Raising a lower bound with dressed operators: 8 electrons in 7 orbitals of [NC···H···BeH]⁺ with H1 1.10 Å from C and 1.98 Å from Be

The reacting complex [NC···H···BeH]⁺, with H1 1.10 Å from C and 1.98 Å from Be, in a straight line. It lies along z. Bond lengths in Å: C–N 1.14. We keep 8 electrons in 7 localized RHF/6-31G orbitals, and freeze the other 10. Filled in the mean field: 1 = σ(H1–C), 2 = sp(N), 3 = πx(C–N), 4 = πy(C–N). Empty: 5 = πx*(C–N), 6 = πy*(C–N), 7 = σ*(H1–C).

Let a_p and b_p remove an up and a down electron from orbital p, and E_pq = a_p†a_q + b_p†b_q. Then H = Σ h_pq E_pq + ½ Σ (pq|rs) (E_pq E_rs − δ_qr E_ps) is defined by these rounded integrals, with h_pq = h_qp and (pq|rs) = (qp|rs) = (rs|pq). Any others are set to zero. That can drop small repulsion integrals, apart from their mean field, which we add to h. With that and the rounding, this H is only a model of the active space. Energies are in millihartree.
h11 = −3631, h22 = −3886, h33 = −3789, h44 = −3789, h55 = −3528, h66 = −3528, h77 = −2767, h12 = 52, h17 = 368, h27 = 66, h35 = 179, h46 = 179
(11|11) = 669, (11|22) = 238, (11|33) = 372, (11|44) = 372, (11|55) = 395, (11|66) = 395, (11|77) = 677, (22|22) = 776, (22|33) = 476, (22|44) = 476, (22|55) = 521, (22|66) = 521, (22|77) = 250, (33|33) = 521, (33|44) = 480, (33|55) = 531, (33|66) = 492, (33|77) = 389, (44|44) = 521, (44|55) = 492, (44|66) = 531, (44|77) = 389, (55|55) = 563, (55|66) = 519, (55|77) = 413, (66|66) = 563, (66|77) = 413, (77|77) = 733
(13|13) = 21, (14|14) = 21, (15|15) = 32, (16|16) = 32, (17|17) = 170, (23|23) = 41, (24|24) = 41, (25|25) = 63, (26|26) = 63, (27|27) = 5, (34|34) = 21, (35|35) = 163, (36|36) = 16, (37|37) = 16, (45|45) = 16, (46|46) = 163, (47|47) = 16, (56|56) = 22, (57|57) = 24, (67|67) = 24
(11|12) = 6, (11|17) = 11, (11|27) = 20, (11|35) = 117, (11|46) = 117, (22|12) = −7, (22|17) = −41, (22|27) = −41, (22|35) = −178, (22|46) = −178, (33|12) = −9, (33|17) = −82, (33|27) = −14, (33|35) = −27, (33|46) = −25, (44|12) = −9, (44|17) = −82, (44|27) = −14, (44|35) = −25, (44|46) = −27, (55|12) = −9, (55|17) = −89, (55|27) = −16, (55|35) = −39, (55|46) = −35, (66|12) = −9, (66|17) = −89, (66|27) = −16, (66|35) = −35, (66|46) = −39, (77|12) = 7, (77|17) = 28, (77|27) = 20, (77|35) = 121, (77|46) = 121
(12|17) = 11, (13|15) = 25, (13|23) = −3, (13|25) = −4, (13|37) = −17, (13|57) = −20, (14|16) = 25, (14|24) = −3, (14|26) = −4, (14|47) = −17, (14|67) = −20, (15|25) = −11, (15|37) = −20, (15|57) = −25, (16|26) = −11, (16|47) = −20, (16|67) = −25, (17|27) = 8, (17|35) = −34, (17|46) = −34, (23|25) = −47, (23|57) = 4, (24|26) = −47, (24|67) = 4, (25|37) = 7, (25|57) = 3, (26|47) = 7, (26|67) = 3, (27|35) = 19, (27|46) = 19, (34|56) = 20, (35|46) = 131, (36|45) = 16, (36|56) = −2, (37|57) = 19, (45|56) = −2, (47|67) = 19

E₀ is the lowest energy of this finite-basis H for 8 electrons with total spin 0. ⟨H⟩ is linear in the moments γ_pq = ⟨E_pq⟩ and Γ(pq|rs) = ⟨E_pq E_rs⟩ − δ_qr γ_ps, the spin-free one- and two-electron reduced density matrices (RDMs). As H is real, we can take the state to be real, with γ_pq = γ_qp and Γ(pq|rs) = Γ(rs|pq) = Γ(qp|sr). Minimizing ⟨H⟩ over all values of the moments that meet a chosen set of necessary conditions is a semidefinite program, and gives a lower bound (the variational 2-RDM method, or bootstrap).

Our operators are the excitations E_pq, the triplet excitations M_pq = √6 b_p†a_q, the singlet pairs S_pq = b_q a_p + b_p a_q, the triplet pairs T_pq = √6 a_q a_p, the hole pairs S† and T†, and c_p = √2 a_p and c†. The square roots only clear fractions. Averaging a state over all directions of its spin leaves γ and Γ unchanged, so we always do so, for trial states too. Then γ and Γ determine the averages of our operators' products. Normal ordering gives
⟨E_pq†E_rs⟩ = δ_pr γ_qs + Γ(qp|rs)
⟨M_pq†M_rs⟩ = 3δ_pr γ_qs − Γ(qp|rs) − 2Γ(qs|rp)

The N-representability conditions that we impose are:
- Sum rules, two for the number of electrons and one for the total spin: Σ γ_pp = 8, Σ_r Γ(pq|rr) = 7γ_pq and Σ_r Γ(pr|rq) = −2γ_pq.
- Box bounds: 0 ≤ γ_pp ≤ 2, 0 ≤ Γ(pp|qq) ≤ 4, and any other γ is within ±1 and Γ within ±2.
- ⟨A†A⟩ ≥ 0 for each single operator A above.
- The square O†O has ⟨O†O⟩ ≥ 0 for every real combination O of the operators in a chosen basis, so that their moment matrix ⟨A†B⟩ is positive semidefinite. It has a block for each type of operator, and the constant 1 counts as type E. Complete blocks give the P (S, T), Q (S†, T†) and G (E, M) conditions.

This H is small enough to diagonalize, so we do that first. To make a trial state, we take the main kets of the exact lowest state, and optimize and round their amplitudes. This trial state, which we don't normalize, gives an upper bound. In its kets, pq creates the singlet pair a_p†b_q† + a_q†b_p†, and pp creates a_p†b_p†.
ψ = 200|11 22 33 44⟩ − 29|11 22 33 66⟩ − 29|11 22 44 55⟩ − 17|22 33 44 77⟩ − 12|11 22 35 46⟩ + 10|11 22 55 66⟩ − 9|11 33 44 55⟩ − 9|11 33 44 66⟩ + 7|11 22 34 56⟩ − 4|13 22 44 57⟩ − 4|14 22 33 67⟩ − 3|11 22 33 55⟩ − 3|11 22 44 66⟩ − 3|22 33 44 55⟩ − 3|22 33 44 66⟩ + 3|22 33 66 77⟩ + 3|22 44 55 77⟩ + 2|11 27 33 44⟩ + 2|11 33 46 55⟩ + 2|11 35 44 66⟩ − 2|12 33 44 55⟩ − 2|12 33 44 66⟩ − |11 27 33 46⟩ − |11 27 35 44⟩ + |13 22 57 66⟩ + |14 22 55 67⟩ + |22 35 46 77⟩
Its energy is U ≈ −18449.865, and its correlation energy, counted from its first ket, is 113. The orbitals hold 1.98, 1.99, 1.93, 1.93, 0.08, 0.08 and 0.02 electrons, each rounded separately. By the gap we mean U minus the lower bound, and by a gain or loss a rise or fall of the lower bound. We also solve with complete blocks beforehand, and use that bound and E₀ to judge our progress and decide when to stop.

We start with these operators in the basis:
Complete blocks: S, S†, T, T†
The bound is then −18830.

The solver's cost grows with the size of the moment matrix, so here we add dressed operators: fixed combinations of up to 6 terms, each of which takes only one row. To find candidates, we take the matrix that each block would have if it were complete, as 1 − θ times its value at the minimizer plus θ times its value in ψ. We search it for small submatrices with a negative eigenvalue, and round the lowest eigenvectors of the most promising. There are three ways to use each: imposing only its own square, adding it to the basis as one operator, so that it can mix with the others in its block, and adding each of its terms separately. Each way includes the one before. At each step we try each candidate as one operator, and keep the one that gains most. Afterwards we compare the three ways for the winner and a random sample of the others. Choices are made before rounding, and ties or very near ties are broken arbitrarily. Gains, losses and computed bounds follow from the rounded gaps, so a very small gain or loss shows as zero. Moments, matrix entries, weights and other diagnostics are each rounded from unrounded values, so they can disagree in the last digits, or show as zero when small. Numbers are computed in floating point unless they are called proved. Proved bounds are rounded outwards, and the windows between them come from the printed numbers, as do percentages. By the minimizer we mean the optimal moments, taken near their analytic centre if they aren't unique.

The dual solution is a certificate: it writes ⟨H⟩ as the bound plus nonnegative terms, such as weighted squares. A term's slack is its value in ψ, so the slacks add up to the gap and show where the bound, or ψ, falls short. In a tight certificate, an operator's square can therefore have a large weight only if the operator nearly annihilates ψ. A certificate's split into squares isn't unique, so squares that we quote in different places can come from different splits.

Step 1. The gap is 380. We try 11 candidates, and show 5.
The off-diagonal moments that lower the minimizer's energy most, relative to ψ, are Γ(35|46) = −1.40 (−0.30 in ψ; coefficient 262 in ⟨H⟩, counting every term with this moment), Γ(22|35) = 0.38 (0.00 in ψ; coefficient −356 in ⟨H⟩) and Γ(22|46) = 0.38 (0.00 in ψ; coefficient −356 in ⟨H⟩).
The minimizer has Γ(35|77) = −0.43 (0.00 in ψ; coefficient 242 in ⟨H⟩) and Γ(55|77) = 0.52 (0.00 in ψ). For A = M57, B = M25, C = M37 and D = M23,
⟨A†A⟩ = 3γ77 − 2Γ(55|77) − Γ(57|75) = 0.54
⟨A†B⟩ = −3Γ(25|75) = 0.44, ⟨B†B⟩ = 3γ55 − 2Γ(22|55) − Γ(25|52) = 0.87
⟨A†C⟩ = −2Γ(35|77) − Γ(37|75) = 0.66, ⟨B†C⟩ = −2Γ(23|75) − Γ(25|73) = −0.01, ⟨C†C⟩ = 3γ77 − 2Γ(33|77) − Γ(37|73) = 0.76
⟨A†D⟩ = −Γ(23|75) − 2Γ(25|73) = 0.04, ⟨B†D⟩ = 3γ35 − 2Γ(22|35) − Γ(23|52) = −0.63, ⟨C†D⟩ = −3Γ(23|73) = −0.20, ⟨D†D⟩ = 3γ33 − 2Γ(22|33) − Γ(23|32) = 0.75
So O = A − 0.7B − 0.7C − 0.6D has ⟨O†O⟩ = −0.69, against 0.059 in ψ.
θ | O | ⟨O†O⟩ | in ψ | gain from its square | as one operator | as separate terms
0.7 | E35 + E46 + 0.7 E77 + 0.5 E27 + 0.5 E53 + 0.5 E64 | −5.1 | 0.20 | 253 | 253 | 289
0.7 | E35 + E46 + 0.5 E53 + 0.5 E64 | −2.8 | 0.19 | 88 | 88 | 88
0 | E46 + 0.7 E53 + 0.5 E77 | −1.5 | 0.63 | 80 | 80 | 93
0 | M15 − M37 − 0.8 M25 + 0.6 M52 + 0.4 M73 − 0.2 M51 | −1.1 | 2.7 | 2 | 2 | 3
0 | M57 − 0.7 M25 − 0.7 M37 − 0.6 M23 | −0.69 | 0.059 | 1 | 1 | 2
We keep E35 + E46 + 0.7 E77 + 0.5 E27 + 0.5 E53 + 0.5 E64. Since E27 puts an electron into the nearly full sp(N), it nearly annihilates ψ, and its square averages to only 0.0007 there.

Step 2. The gap is 126.9. We try 11 candidates, and show 6.
Slack in each block or other part of the certificate, leaving out any that rounds to zero: single operators 2, E 21, S 15, S† 47, T 13, T† 29.
Terms with most slack, taking at most one from each block: the square of E35 + E46 + 0.7 E77 + 0.5 E27 + … with weight 105 has 21; the square of S17† + 0.85 S11† + 0.3 S22† + 0.2 S77† + … with weight 116 has 11; the square of T14† + 0.89 T16† + 0.7 T24† − 0.41 T26† + … with weight 43 has 9.
Off the diagonal, the energy is lowered most by Γ(22|35) = 0.14 (0.00 in ψ; coefficient −356 in ⟨H⟩), Γ(22|46) = 0.14 (0.00 in ψ; coefficient −356 in ⟨H⟩) and Γ(11|35) = −0.18 (0.00 in ψ; coefficient 234 in ⟨H⟩).
The minimizer has Γ(15|52) = 0.15 (0.00 in ψ; coefficient −22 in ⟨H⟩) and Γ(16|62) = 0.15 (0.00 in ψ; coefficient −22 in ⟨H⟩). For A = M55, B = M66, C = M21 and D = M12,
⟨A†A⟩ = 3γ55 − 3Γ(55|55) = 0.11
⟨A†B⟩ = −Γ(55|66) − 2Γ(56|65) = −0.07, ⟨B†B⟩ = 3γ66 − 3Γ(66|66) = 0.11
⟨A†C⟩ = −Γ(12|55) − 2Γ(15|52) = −0.22, ⟨B†C⟩ = −Γ(12|66) − 2Γ(16|62) = −0.22, ⟨C†C⟩ = 3γ11 − 2Γ(11|22) − Γ(12|21) = 0.43
⟨A†D⟩ = −Γ(12|55) − 2Γ(15|52) = −0.22, ⟨B†D⟩ = −Γ(12|66) − 2Γ(16|62) = −0.22, ⟨C†D⟩ = −3Γ(12|12) = −0.04, ⟨D†D⟩ = 3γ22 − 2Γ(11|22) − Γ(12|21) = 0.46
So O = A + B + 0.7C + 0.6D has ⟨O†O⟩ = −0.72, against 0.11 in ψ.
θ | O | ⟨O†O⟩ | in ψ | gain from its square | as one operator | as separate terms
0.7 | E35 + E46 − 0.8 E17 + 0.4 E53 + 0.4 E64 − 0.3 E71 | −1.6 | 0.12 | 14.9 | 23.3 | 32.4
0.7 | E35 + E46 − 0.7 E27 + 0.4 E53 + 0.4 E64 | −1.0 | 0.07 | 13.7 | 19.6 | 35.6
0 | E35 + E46 − 0.5 E71 + 0.3 E53 + 0.3 E64 | −1.1 | 0.43 | 14.7 | 26.8 | 32.4
0 | E35 + E46 − 0.6 E71 | −0.50 | 1.0 | 4.0 | 31.8 | 32.4
0 | M55 + M66 + 0.7 M21 + 0.6 M12 | −0.72 | 0.11 | 1.7 | 1.7 | 1.9
0.7 | M35 + M46 + 0.6 M12 − 0.2 M53 − 0.2 M64 | −0.47 | 0.036 | 2.1 | 2.1 | 3.1
We keep E35 + E46 − 0.6 E71.

Step 3. The gap is 95.1. We try 11 candidates, and show 6.
The minimizer has Γ(11|35) = −0.43 (0.00 in ψ; coefficient 234 in ⟨H⟩), Γ(11|55) = 0.73 (0.15 in ψ), γ33 = 1.75, γ35 = 0.01, γ55 = 0.50, Γ(11|33) = 3.11, Γ(13|31) = −1.46, Γ(13|51) = 0.11 and Γ(15|51) = −0.21. For O = M15 − 0.9 M13,
⟨O†O⟩ = [3γ55 − 2Γ(11|55) − Γ(15|51)] + 0.81[3γ33 − 2Γ(11|33) − Γ(13|31)] − 1.8[3γ35 − 2Γ(11|35) − Γ(13|51)] = 0.25 + 0.40 − 1.40 = −0.75, against 0.046 in ψ.
θ | O | ⟨O†O⟩ | in ψ | gain from its square | as one operator | as separate terms
0 | E22 − E46 − E77 − 0.9 E11 − 0.9 E35 − 0.6 E64 | −5.1 | 0.39 | 20.6 | 33.3 | 53.2
0 | E46 − 0.7 E22 + 0.7 E77 + 0.6 E11 | −1.3 | 0.13 | 8.5 | 29.0 | 45.0
0.7 | E22 − E46 − E77 − 0.9 E11 − 0.9 E35 − 0.4 E64 | −4.8 | 0.23 | 22.8 | 35.8 | 53.2
0 | E35 − 0.7 E22 + 0.7 E77 + 0.6 E11 | −1.3 | 0.13 | 8.5 | 29.0 | 45.0
0 | M46 + 0.8 M12 + 0.8 M35 + 0.6 M66 − 0.3 M53 − 0.3 M64 | −1.0 | 0.29 | 0.1 | 0.1 | 0.7
0 | M15 − 0.9 M13 | −0.75 | 0.046 | 0.2 | 0.2 | 0.2
We keep E22 − E46 − E77 − 0.9 E11 − 0.9 E35 − 0.4 E64. The sum E11 + E77 counts the electrons in σ(H1–C) and σ*(H1–C) together, and that number fluctuates much less than its parts: its variance is 0.0024 in ψ, against 0.033 for E11 alone.

Step 4. The gap is 59.3. We try 10 candidates, and show 5.
Slack by part: single operators 1, E 7, S 12, S† 25, T 1, T† 13.
The minimizer has Γ(35|46) = −0.45 (−0.30 in ψ; coefficient 262 in ⟨H⟩), Γ(35|35) = −0.41 (−0.28 in ψ; coefficient 163 in ⟨H⟩), γ33 = 1.91, γ44 = 1.91, γ55 = 0.102, Γ(35|53) = −0.001, Γ(35|64) = 0.10 and Γ(46|64) = 0.01. For O = E35 + 0.2 E53 + 0.2 E64,
⟨O†O⟩ = [γ55 + Γ(35|53)] + 0.04[γ33 + Γ(35|53)] + 0.04[γ44 + Γ(46|64)] + 0.4Γ(35|35) + 0.4Γ(35|46) + 0.08Γ(35|64) = 0.101 + 0.076 + 0.077 − 0.164 − 0.180 + 0.008 = −0.082, against 0.018 in ψ.
θ | O | ⟨O†O⟩ | in ψ | gain from its square | as one operator | as separate terms
0 | E35 + 0.9 E46 − 0.6 E27 + 0.4 E53 + 0.4 E64 + 0.2 E11 | −0.58 | 0.23 | 5.0 | 10.1 | 25.3
0.7 | E35 + 0.8 E46 − 0.7 E27 + 0.3 E53 + 0.3 E64 + 0.1 E11 | −0.48 | 0.051 | 6.2 | 8.5 | 25.3
0.7 | E35 − 0.7 E27 + 0.2 E53 + 0.2 E64 | −0.20 | 0.021 | 2.7 | 4.9 | 7.8
0 | E35 + 0.9 E46 + 0.4 E53 + 0.4 E64 + 0.2 E11 | −0.41 | 0.23 | 5.2 | 12.5 | 21.3
0 | E35 + 0.2 E53 + 0.2 E64 | −0.082 | 0.018 | 3.9 | 5.0 | 7.8
We keep E35 + 0.9 E46 + 0.4 E53 + 0.4 E64 + 0.2 E11.

Step 5. The gap is 46.8. We try 11 candidates, and show 5.
Terms with most slack: the square of E46 + 0.99 E35 + 0.57 E77 + 0.39 E64 + … with weight 171 has 6; the square of S11† + 0.65 S22† + 0.42 S33† − 0.28 S12† + … with weight 82 has 5.
The minimizer has Γ(35|64) = 0.141 (0.08 in ψ; coefficient 262 in ⟨H⟩), Γ(27|35) = −0.23 (−0.02 in ψ; coefficient 38 in ⟨H⟩), Γ(35|53) = −0.021 (0.013 in ψ; coefficient 163 in ⟨H⟩), γ22 = 1.97, γ55 = 0.12, γ66 = 0.07, Γ(27|46) = 0.00, Γ(27|72) = −0.05 and Γ(46|64) = 0.00. For O = E35 − E46 + 0.1 E72,
⟨O†O⟩ = [γ55 + Γ(35|53)] + [γ66 + Γ(46|64)] + 0.01[γ22 + Γ(27|72)] − 2Γ(35|64) + 0.2Γ(27|35) − 0.2Γ(27|46) = 0.099 + 0.070 + 0.019 − 0.282 − 0.046 + 0.000 = −0.140, against 0.030 in ψ.
θ | O | ⟨O†O⟩ | in ψ | gain from its square | as one operator | as separate terms
0 | E35 − 0.8 E17 + 0.2 E53 + 0.2 E64 − 0.2 E71 | −0.20 | 0.038 | 1.1 | 1.8 | 10.7
0 | E35 − E46 + 0.1 E72 | −0.14 | 0.030 | 1.9 | 2.7 | 3.8
0.7 | E35 − 0.9 E17 + 0.2 E53 + 0.2 E64 − 0.1 E71 | −0.20 | 0.011 | 1.1 | 1.9 | 10.7
0.7 | M17 − 0.8 M35 − 0.8 M46 + 0.2 M53 + 0.2 M64 − 0.2 M71 | −0.78 | 0.063 | 3.9 | 3.9 | 4.9
0 | M17 − 0.8 M35 − 0.8 M46 + 0.3 M53 − 0.3 M71 + 0.2 M64 | −0.85 | 0.32 | 3.4 | 3.4 | 4.9
We keep M17 − 0.8 M35 − 0.8 M46 + 0.2 M53 + 0.2 M64 − 0.2 M71. To see why M17 and M71 go together, note that M17|22 33 44 77⟩ = −M71|11 22 33 44⟩. These kets have amplitudes −17 and 200 in ψ, so they cancel in M17 − 0.085 M71. Its square averages to 0.0053 in ψ, against 0.047 for M17 alone.

Step 6. The gap is 42.9. We try 11 candidates, and show 4.
Slack by part: single operators 0.8, E 6.0, M 0.6, S 6.7, S† 18.6, T 1.0, T† 9.2.
Off the diagonal, the energy is lowered most by Γ(35|35) = −0.45 (−0.28 in ψ; coefficient 163 in ⟨H⟩), Γ(22|46) = 0.07 (0.00 in ψ; coefficient −356 in ⟨H⟩), Γ(17|17) = −0.27 (−0.17 in ψ; coefficient 170 in ⟨H⟩) and Γ(35|46) = −0.35 (−0.30 in ψ; coefficient 262 in ⟨H⟩).
The minimizer has Γ(35|64) = 0.16 (0.08 in ψ; coefficient 262 in ⟨H⟩) and Γ(35|53) = −0.03 (0.01 in ψ; coefficient 163 in ⟨H⟩). For A = E35, B = E46, C = E53 and D = E64,
⟨A†A⟩ = γ55 + Γ(35|53) = 0.117
⟨A†B⟩ = Γ(35|64) = 0.164, ⟨B†B⟩ = γ66 + Γ(46|64) = 0.08
⟨A†C⟩ = Γ(35|35) = −0.45, ⟨B†C⟩ = Γ(35|46) = −0.35, ⟨C†C⟩ = γ33 + Γ(35|53) = 1.86
⟨A†D⟩ = Γ(35|46) = −0.35, ⟨B†D⟩ = Γ(46|46) = −0.26, ⟨C†D⟩ = Γ(35|64) = 0.16, ⟨D†D⟩ = γ44 + Γ(46|64) = 1.92
So O = A − 0.8B + 0.1C + 0.1D has ⟨O†O⟩ = −0.12, against 0.029 in ψ.
θ | O | ⟨O†O⟩ | in ψ | gain from its square | as one operator | as separate terms
0 | E35 + 0.2 E53 + 0.2 E64 | −0.037 | 0.018 | 1.1 | 2.1 | 8.6
0 | E35 − 0.6 E46 + 0.1 E53 + 0.1 E64 + 0.1 E72 | −0.12 | 0.033 | 3.0 | 3.5 | 14.6
0 | E35 − 0.8 E46 + 0.1 E53 + 0.1 E64 | −0.12 | 0.029 | 2.3 | 3.1 | 10.1
0.7 | E35 − E46 − 0.4 E27 | −0.16 | 0.011 | 1.8 | 3.1 | 4.1
We keep E35 − 0.6 E46 + 0.1 E53 + 0.1 E64 + 0.1 E72.

Step 7. The gap is 39.4. We try 10 candidates, and show 4.
The minimizer has Γ(27|53) = 0.073 (0.01 in ψ; coefficient 38 in ⟨H⟩), Γ(27|72) = −0.039 (−0.017 in ψ; coefficient 5 in ⟨H⟩), γ55 = 0.15, γ77 = 0.039 and Γ(35|53) = −0.01. For O = E27 − 0.4 E35,
⟨O†O⟩ = [γ77 + Γ(27|72)] + 0.16[γ55 + Γ(35|53)] − 0.8Γ(27|53) = 0.000 + 0.022 − 0.058 = −0.036, against 0.011 in ψ.
θ | O | ⟨O†O⟩ | in ψ | gain from its square | as one operator | as separate terms
0 | E46 − 0.8 E35 | −0.038 | 0.012 | 0.4 | 1.4 | 1.8
0 | E27 − 0.4 E35 | −0.036 | 0.011 | 0.6 | 0.8 | 1.4
0.7 | M17 + 0.4 M27 − 0.4 M33 + 0.4 M66 + 0.2 M35 − 0.1 M71 | −0.13 | 0.024 | 0.4 | 0.4 | 0.9
0.7 | M17 − 0.5 M33 + 0.5 M66 − 0.1 M71 | −0.13 | 0.036 | 0.4 | 0.4 | 0.5
We keep E46 − 0.8 E35.

Step 8. The gap is 38.0. We try 12 candidates, and show 6.
The minimizer has Γ(36|65) = −0.053 (0.00 in ψ; coefficient −4 in ⟨H⟩), Γ(45|54) = −0.16 (−0.07 in ψ; coefficient 16 in ⟨H⟩), Γ(36|54) = −0.031 (−0.001 in ψ; coefficient 32 in ⟨H⟩), γ55 = 0.16, γ66 = 0.081, Γ(36|63) = −0.081, Γ(45|65) = −0.01 and Γ(56|65) = −0.03. For O = E36 + 0.7 E45 + 0.5 E56,
⟨O†O⟩ = [γ66 + Γ(36|63)] + 0.49[γ55 + Γ(45|54)] + 0.25[γ66 + Γ(56|65)] + 1.4Γ(36|54) + Γ(36|65) + 0.7Γ(45|65) = 0.000 + 0.000 + 0.013 − 0.043 − 0.053 − 0.007 = −0.090, against 0.029 in ψ.
θ | O | ⟨O†O⟩ | in ψ | gain from its square | as one operator | as separate terms
0 | E17 − E35 + 0.4 E66 − 0.3 E53 − 0.2 E64 + 0.2 E71 | −0.20 | 0.088 | 0.9 | 2.9 | 12.9
0.7 | E35 − 0.9 E17 − 0.8 E27 + 0.2 E53 + 0.2 E64 − 0.1 E71 | −0.20 | 0.014 | 0.8 | 1.9 | 12.1
0.7 | E27 − 0.8 E35 − 0.1 E53 − 0.1 E64 | −0.070 | 0.0037 | 0.4 | 0.6 | 10.2
0 | E36 + 0.7 E45 + 0.5 E56 | −0.090 | 0.029 | 1.5 | 1.5 | 1.8
0 | M33 + 0.6 M55 − 0.6 M66 | −0.091 | 0.063 | 0.1 | 0.1 | 0.4
0.7 | M22 + 0.9 M17 + 0.7 M35 − 0.4 M21 − 0.1 M53 − 0.1 M71 | −0.093 | 0.013 | 0.2 | 0.2 | 1.4
We keep E17 − E35 + 0.4 E66 − 0.3 E53 − 0.2 E64 + 0.2 E71. Note that E17|22 33 44 77⟩ = E71|11 22 33 44⟩. These kets have amplitudes −17 and 200 in ψ, so they cancel in E17 + 0.085 E71. Its square averages to 0.0018 in ψ, against 0.016 for E17 alone.

Step 9. The gap is 35.1. We try 11 candidates, and show 5.
The minimizer has Γ(34|65) = −0.124 (−0.07 in ψ; coefficient 40 in ⟨H⟩), γ33 = 1.888 (1.93 in ψ), γ55 = 0.13, Γ(34|43) = −1.833 and Γ(56|65) = −0.01. For O = E43 + 0.8 E65,
⟨O†O⟩ = [γ33 + Γ(34|43)] + 0.64[γ55 + Γ(56|65)] + 1.6Γ(34|65) = 0.055 + 0.077 − 0.198 = −0.066, against 0.0077 in ψ.
θ | O | ⟨O†O⟩ | in ψ | gain from its square | as one operator | as separate terms
0 | E35 + 0.6 E17 + 0.2 E53 + 0.1 E64 | −0.063 | 0.019 | 0.9 | 2.5 | 10.0
0.7 | E56 + 0.9 E34 − 0.9 E43 − 0.9 E65 | −0.23 | 0.001 | 0.8 | 0.8 | 1.0
0 | E56 + 0.8 E34 | −0.071 | 0.0093 | 0.8 | 0.8 | 0.8
0 | E43 + 0.8 E65 | −0.066 | 0.0077 | 0.7 | 0.7 | 0.8
0 | M17 − 0.8 M46 − 0.6 M33 + 0.4 M35 − 0.2 M71 + 0.1 M64 | −0.18 | 0.11 | 0.4 | 0.6 | 2.2
We keep E35 + 0.6 E17 + 0.2 E53 + 0.1 E64. Note that E35|11 22 44 55⟩ = E53|11 22 33 44⟩. These kets have amplitudes −29 and 200 in ψ, so they cancel in E35 + 0.14 E53. Its square averages to 0.048 in ψ, against 0.089 for E35 alone.

Step 10. The gap is 32.6. We try 12 candidates, and show 6.
The minimizer has Γ(34|65) = −0.131 (−0.07 in ψ; coefficient 40 in ⟨H⟩), γ33 = 1.893 (1.93 in ψ), γ55 = 0.12, Γ(34|43) = −1.822 and Γ(56|65) = 0.00. For O = E43 + 0.8 E65,
⟨O†O⟩ = [γ33 + Γ(34|43)] + 0.64[γ55 + Γ(56|65)] + 1.6Γ(34|65) = 0.071 + 0.077 − 0.210 = −0.062, against 0.0077 in ψ.
θ | O | ⟨O†O⟩ | in ψ | gain from its square | as one operator | as separate terms
0 | E43 + 0.8 E65 | −0.062 | 0.0077 | 0.5 | 0.5 | 0.5
0 | E16 − 0.9 E14 + 0.6 E76 | −0.068 | 0.021 | 0.3 | 0.3 | 0.3
0.7 | E56 + 0.9 E34 | −0.074 | 0.0074 | 0.6 | 0.6 | 0.6
0 | E43 + 0.9 E65 + 0.7 E45 | −0.12 | 0.011 | 1.2 | 1.2 | 1.6
0 | M11 + 0.7 M21 + 0.3 M12 | −0.048 | 0.017 | 1.0 | 1.3 | 1.8
0.7 | M17 − 0.6 M46 + 0.5 M27 + 0.3 M35 + 0.1 M64 − 0.1 M71 | −0.073 | 0.0053 | 0.1 | 0.2 | 2.7
We keep M11 + 0.7 M21 + 0.3 M12. Since M12 puts an electron into the nearly full σ(H1–C), it nearly annihilates ψ, and its square averages to only 0.055 there.

Step 11. The gap is 31.3. We try 11 candidates, and show 5.
Slack by part: single operators 1.0, E 5.4, M 1.1, S 5.1, S† 12.1, T 1.1, T† 5.5.
Terms with most slack: the square of E35 + 0.87 E46 + 0.42 E77 + 0.35 E64 + … with weight 207 has 5; the square of S11† + 0.92 S22† + 0.25 S33† − 0.23 S12† + … with weight 87 has 2.8; the square of T45† + 0.76 T36† + 0.08 T34† + … with weight 42 has 1.5.
Off the diagonal, the energy is lowered most by Γ(11|35) = −0.10 (0.00 in ψ; coefficient 234 in ⟨H⟩), Γ(35|35) = −0.39 (−0.28 in ψ; coefficient 163 in ⟨H⟩) and Γ(11|46) = −0.07 (0.00 in ψ; coefficient 234 in ⟨H⟩).
The minimizer has Γ(34|65) = −0.116 (−0.07 in ψ; coefficient 40 in ⟨H⟩), γ33 = 1.894 (1.928 in ψ), γ55 = 0.120, Γ(34|43) = −1.823 and Γ(56|65) = −0.005. For O = E43 + 0.8 E65,
⟨O†O⟩ = [γ33 + Γ(34|43)] + 0.64[γ55 + Γ(56|65)] + 1.6Γ(34|65) = 0.071 + 0.074 − 0.186 = −0.041, against 0.0077 in ψ.
θ | O | ⟨O†O⟩ | in ψ | gain from its square | as one operator | as separate terms
0 | E56 + 0.8 E34 | −0.047 | 0.0093 | 0.2 | 0.2 | 0.2
0 | E43 + 0.8 E65 | −0.041 | 0.0077 | 0.2 | 0.2 | 0.2
0 | E27 + 0.6 E35 − 0.3 E21 + 0.2 E53 + 0.1 E64 | −0.047 | 0.026 | 0.3 | 0.9 | 7.3
0 | E27 + 0.6 E35 + 0.2 E53 + 0.1 E64 | −0.038 | 0.025 | 0.2 | 0.7 | 7.1
0.7 | E27 + 0.5 E35 − 0.3 E21 + 0.1 E53 + 0.1 E64 | −0.039 | 0.0044 | 0.3 | 0.5 | 7.3
We keep E27 + 0.6 E35 − 0.3 E21 + 0.2 E53 + 0.1 E64.

Step 12. The gap is 30.4. We try 11 candidates, and show 6.
The minimizer has Γ(14|67) = 0.061 (0.02 in ψ; coefficient −40 in ⟨H⟩), γ11 = 1.967, γ77 = 0.035, Γ(14|41) = −1.899 and Γ(67|76) = −0.007. For O = E67 − 0.7 E41,
⟨O†O⟩ = [γ77 + Γ(67|76)] + 0.49[γ11 + Γ(14|41)] − 1.4Γ(14|67) = 0.028 + 0.033 − 0.085 = −0.024, against 0.022 in ψ.
θ | O | ⟨O†O⟩ | in ψ | gain from its square | as one operator | as separate terms
0 | E36 + 0.9 E45 + 0.5 E34 + 0.5 E56 | −0.075 | 0.013 | 1.0 | 1.0 | 1.1
0.7 | E16 − E26 − 0.1 E62 | −0.044 | 0.0073 | 0.3 | 0.3 | 0.3
0 | E67 − 0.9 E47 − 0.7 E41 | −0.092 | 0.023 | 0.5 | 0.5 | 0.5
0 | E14 − E16 − 0.7 E76 | −0.083 | 0.027 | 0.4 | 0.4 | 0.4
0 | E67 − 0.7 E41 | −0.024 | 0.022 | 0.1 | 0.1 | 0.1
0.7 | M17 + 0.7 M35 + 0.5 M27 − 0.1 M44 − 0.1 M53 − 0.08 M71 | −0.060 | 0.0059 | 0.1 | 0.1 | 0.8
We keep E36 + 0.9 E45 + 0.5 E34 + 0.5 E56.

With 12 dressed operators, the bound is −18479.31 and the gap is 29.44. We stop here to keep the program small. The operators' squares alone would leave a gap of 80.9, and their separate terms (26 operators) would leave 22.31.
For comparison, a greedy search with up to 12 plain operators picks these, with the gap after each: E35, E64 and E77 → 287.4; E46 → 189.1; E53 → 108.0; E27 → 91.3; E71 → 71.2; E11 and E22 → 34.0; E17 → 32.0; E72 → 29.66; E55 → 28.01.

Completing every block, which gives all of P, Q and G, would leave a gap of 12.01. Adding the T1 and T2 conditions as well, ⟨O†O + OO†⟩ ≥ 0 for every cubic O, would leave 2.579.

The sum-of-squares certificate for the conditions that we chose, rounded to rational numbers and verified in exact arithmetic, proves E₀ ≥ −18479.31. These are some of its main squares:
weight | operator | slack
213 | S11† + 0.12 S77† + 0.08 S17† + 0.08 S12† + … | 1.8
136 | S22† − 0.26 S12† − 0.18 S46† − 0.17 S35† + … | 2.1
91 | S77 + 0.2 S27 + 0.13 S35 + 0.13 S46 + … | 1.3
36 | T45† + 0.74 T36† + 0.18 T34† + … | 1.3
26 | S55 − 0.25 S35 + 0.21 S33 − 0.2 S46 + … | 0.7
17 | S33† + 0.21 S55† + 0.16 S35† + 0.09 S46† + … | 0.4
Note that S11†|22 33 44 77⟩ = S77†|11 22 33 44⟩. These kets have amplitudes −17 and 200 in ψ, so they cancel in S11† + 0.085 S77†. Its square averages to 0.0021 in ψ, against 0.030 for S11† alone.

With the trial state, we have proved −18479.31 ≤ E₀ ≤ −18449.86, a window of 29.45, or 26% of ψ's correlation energy. Our earlier diagonalization gave E₀ ≈ −18451.40, so the lower bound is off by 27.91 and the upper by 1.54.